An angle-dependent inverse-square term in two dimensions

(a) In polar coordinates in two dimensions, let K = −∇² − 2/r + V(θ)/r² with V = (1/10) cos θ − (1/5) cos 2θ (ħ²/2m = 1). Decide whether K is bounded below among states odd in θ, and if so enclose its lowest energy E₀ there.
(b) As in (a), with V = (1/2) cos θ − (1/5) cos 2θ.
(c) As in (a), with V = 2 cos θ − (1/5) cos 2θ.

Bounds are rounded outwards (lower ones down, upper ones up). Gaps and percentages come from the rounded numbers as printed.

(a) Let Λ be the lowest level among states odd in θ of the angular operator H = −d²/dθ² + V. The radial problem has Λ/r², so by Hardy's inequality K is bounded below in this sector if Λ > 0, and not if Λ < 0. Writing ψ = f(θ) sin θ turns H into −Δ + V on f, where Δf = f″ + 2f′ cot θ, with weight sin²θ, and V gains the constant 1. With c = cos θ ∈ [−1, 1] and the constant 1 included, V = −2c²/5 + c/10 + 6/5.

For real W(θ), integrating ‖f′ + Wf‖² by parts gives H = A†A + U, with A = d/dθ + W and U = V + div W − W², where div W = W′ + 2W cot θ. As A†A ≥ 0, Λ ≥ inf U, and a number lies under U if the difference can be written with no negative term. With W = ac sin θ, U = a²c⁴ + (−a² + 4a − 2/5)c² + c/10 + 6/5 − a, and inf U is largest near a = 0.126. For W = (c/8) sin θ,
  div W = c²/2 − 1/8 and W² = c²/64 − c⁴/64
  U = c⁴/64 + 27c²/320 + c/10 + 43/40
  U − 209/200 = c⁴/64 + 27c²/320 + c/10 + 3/100 = (1/12)(c + 3/5)² + c⁴/64 + c²/960 ≥ 0
so Λ ≥ 209/200 = 1.045.

Take f = 1 − c/15, so that f′ = (1/15) sin θ. Averaging over the normalized measure, ⟨cⁿ⁺²⟩/⟨cⁿ⟩ = (n + 1)/(n + 4) and odd moments vanish, so ⟨c²⟩ = 1/4 and ⟨c⁴⟩ = 1/8. Then
  norm = ⟨c²/225 − 2c/15 + 1⟩ = 1/900 + 1 = 901/900
  kinetic = ⟨−c²/225 + 1/225⟩ = −1/900 + 1/225 = 1/300
  potential = ⟨−2c⁴/1125 + 121c³/2250 − 51c²/125 − 3c/50 + 6/5⟩ = −1/4500 − 51/500 + 6/5 = 247/225
and Λ ≤ (1/300 + 247/225)/(901/900) = 991/901 < 1.0999.

So K is bounded below in this sector. Its Friedrichs extension has E₀ = −4/(1 + 2√Λ)², which increases with Λ: E₀ ≥ −4/(1 + 2√(209/200))² > −0.4316 and E₀ ≤ −4/(1 + 2√(991/901))² < −0.4169.

So −0.4316 ≤ E₀ ≤ −0.4169, a gap of 3.5% of the binding energy. Numerically (uncertified) E₀ ≈ −0.41743. On the same scale the lower bound misses it by 3.4%, and the upper by 0.13%.

(b) With c = cos θ ∈ [−1, 1] and the constant 1 included, V = −2c²/5 + c/2 + 6/5.

With W = ac sin θ, U = a²c⁴ + (−a² + 4a − 2/5)c² + c/2 + 6/5 − a, and inf U is largest near a = 0.226. For W = (c/4) sin θ,
  div W = c² − 1/4 and W² = c²/16 − c⁴/16
  U = c⁴/16 + 43c²/80 + c/2 + 19/20
  U − 5/6 = c⁴/16 + 43c²/80 + c/2 + 7/60 = (15/28)(c + 7/15)² + c⁴/16 + c²/560 ≥ 0
so Λ ≥ 5/6 > 0.8333.

Take f = 1 − c/4, so that f′ = (1/4) sin θ. Averaging over the normalized measure, ⟨cⁿ⁺²⟩/⟨cⁿ⟩ = (n + 1)/(n + 4) and odd moments vanish, so ⟨c²⟩ = 1/4 and ⟨c⁴⟩ = 1/8. Then
  norm = ⟨c²/16 − c/2 + 1⟩ = 1/64 + 1 = 65/64
  kinetic = ⟨−c²/16 + 1/16⟩ = −1/64 + 1/16 = 3/64
  potential = ⟨−c⁴/40 + 37c³/160 − 23c²/40 − c/10 + 6/5⟩ = −1/320 − 23/160 + 6/5 = 337/320
and Λ ≤ (3/64 + 337/320)/(65/64) = 352/325 < 1.0831.

So K is bounded below in this sector. Its Friedrichs extension has E₀ = −4/(1 + 2√Λ)², which increases with Λ: E₀ ≥ −4/(1 + 2√(5/6))² = −4/(1 + √30/3)² > −0.5010 and E₀ ≤ −4/(1 + 2√(352/325))² < −0.4212.

So −0.5010 ≤ E₀ ≤ −0.4212, a gap of 19% of the binding energy. Numerically (uncertified) E₀ ≈ −0.42294. On the same scale the lower bound misses it by 18%, and the upper by 0.41%.

(c) With c = cos θ ∈ [−1, 1] and the constant 1 included, V = −2c²/5 + 2c + 6/5.

With W = a sin θ, U = (a² − 2/5)c² + (3a + 2)c + 6/5 − a², and inf U is largest near a = −0.658. For W = −(33/50) sin θ,
  div W = −99c/50 and W² = 1089/2500 − 1089c²/2500
  U = 89c²/2500 + c/50 + 1911/2500
  U − 1427/1875 = 89c²/2500 + c/50 + 1/300 = (89/2500)(c + 25/89)² + 7/13350 ≥ 0
so Λ ≥ 1427/1875 > 0.76106.

Take f = 1 − 7c/10 + c²/5, so that f′ = (7/10 − 2c/5) sin θ. Averaging over the normalized measure, ⟨cⁿ⁺²⟩/⟨cⁿ⟩ = (n + 1)/(n + 4) and odd moments vanish, so ⟨c²⟩ = 1/4, ⟨c⁴⟩ = 1/8 and ⟨c⁶⟩ = 5/64. Then
  norm = ⟨c⁴/25 − 7c³/25 + 89c²/100 − 7c/5 + 1⟩ = 1/200 + 89/400 + 1 = 491/400
  kinetic = ⟨−4c⁴/25 + 14c³/25 − 33c²/100 − 14c/25 + 49/100⟩ = −1/50 − 33/400 + 49/100 = 31/80
  potential = ⟨−2c⁶/125 + 24c⁵/125 − 217c⁴/250 + 501c³/250 − 533c²/250 + 8c/25 + 6/5⟩ = −1/800 − 217/2000 − 533/1000 + 6/5 = 2229/4000
and Λ ≤ (31/80 + 2229/4000)/(491/400) = 3779/4910 < 0.76966.

So K is bounded below in this sector. Its Friedrichs extension has E₀ = −4/(1 + 2√Λ)², which increases with Λ: E₀ ≥ −4/(1 + 2√(1427/1875))² > −0.53094 and E₀ ≤ −4/(1 + 2√(3779/4910))² < −0.52716.

So −0.53094 ≤ E₀ ≤ −0.52716, a gap of 0.72% of the binding energy. Numerically (uncertified) E₀ ≈ −0.527504. On the same scale the lower bound misses it by 0.65%, and the upper by 0.065%.